A Delsarte–Yudin test of the axes through an extended cyclic code of length 10 and dimension 7 over GF(2) as a ground state of −r on ℝP⁹

N = 64 undirected axes in ℝ¹⁰ act as classical particles. Two at an angle θ have the distance r = sin θ. The energy E sums −r over all 2016 pairs, and E₀ is its minimum. The candidate is the axes through the sequences of length 9 over GF(2) that obey the linear recurrence with characteristic polynomial z⁷ + z⁶ + z⁴ + z³ + z + 1, each followed by its sum, with each symbol replaced by ±1 and the whole vector normalized.

Bounds are rounded outwards (lower ones down, upper ones up). Unlike other decimals, differences from a bound (also as percentages) use its printed value, and shares of the slack are rounded so that they add up.

Words that differ in w places have the inner product 1 − (1/5)w. The code is linear, and listing it gives each word's partners as 9 at w = 2, 54 at w = 4, 54 at w = 6, 9 at w = 8, 1 at w = 10. Opposite points share an axis, so the counts at ± each inner product are added and halved.

With t = cos²θ, a pair has f(t) = −(1 − t)^(1/2). The zonal polynomials of ℝP⁹ are P₁ = (10t − 1)/9, P₂ = (56t² − 24t + 1)/33, P₃ = (1344t³ − 1120t² + 210t − 5)/429, … Decimals are calculated from unrounded values, and then rounded.
t | partners n | f | P₁ | P₂ | P₃
1/25 | 54 | −0.9797959 | −1/15 | 27/6875 | 8823/2234375
9/25 | 9 | −0.8 | 13/45 | −239/20625 | −0.027614
So E/N = ½ Σ n f = −30.05449. The candidate's structure factors S_k = 1 + Σ n P_k are S₁ = 0, S₂ = 7616/6875, S₃ = 431104/446875, so it's a 1-design. Any configuration's S_k are sums of squares, and for h = Σ c_k P_k,
2E/N = 64c₀ − h(1) + Σ n (f − h) + Σ_(k≥1) c_k S_k.
A bound needs h ≤ f and c₁, c₂, … ≥ 0.

Interpolating f at its own 1/25, 1/25, 9/25, 9/25 gives Newton coefficients −0.9797959, 0.5103104, 0.1610994, 0.1131446, and h = −0.9461364 + 0.5141688 P₁ + 0.1211589 P₂ + 0.03611535 P₃. It proves E₀/N ≥ −30.1391, and misses the candidate by (c₂S₂ + c₃S₃)/2 ≈ 0.085.

In an ideal 2-design, the 63 partners would have Σt = 27/5, Σt² = 3/5. Radau quadrature puts them at 0 and the root of 9t − 1, with weights 14.4, 48.6. The divided differences of f at 0, 1/9, 1/9 are
order 0: −1, −0.942809, −0.942809
order 1: 0.5147186, 0.5303301
order 2: 0.1405031
Newton's products expand as
t = 1/10 + (9/10) P₁
t(t − 1/9) = 1/72 + (2/7) P₁ + (33/56) P₂
So h = −0.9465767 + 0.5033905 P₁ + 0.08279649 P₂. The slack f − h = t(t − 1/9)² f⁽³⁾(ξ)/6 is nonnegative, like every derivative of f. Hence E₀/N ≥ (64c₀ − h(1))/2 ≈ (64 × (−0.9465767) − (−0.3603897))/2, and
−30.1103 ≤ E₀/N ≤ −30.0544.

These bounds differ by 0.0559, which is 22% of the 0.253 saved over random positions. Of the slack, 0.7% comes from t = 1/25, 17.1% from t = 9/25 and 82.2% from S₂. The candidate is not a ground state: numerical descent reaches a verified E/N ≤ −30.1091, which is below the candidate's E/N by 0.0546, or 98% of the gap. So −30.1103 ≤ E₀/N ≤ −30.1091.

Lower degrees give −30.120 (degree 1, contacts at 0.086).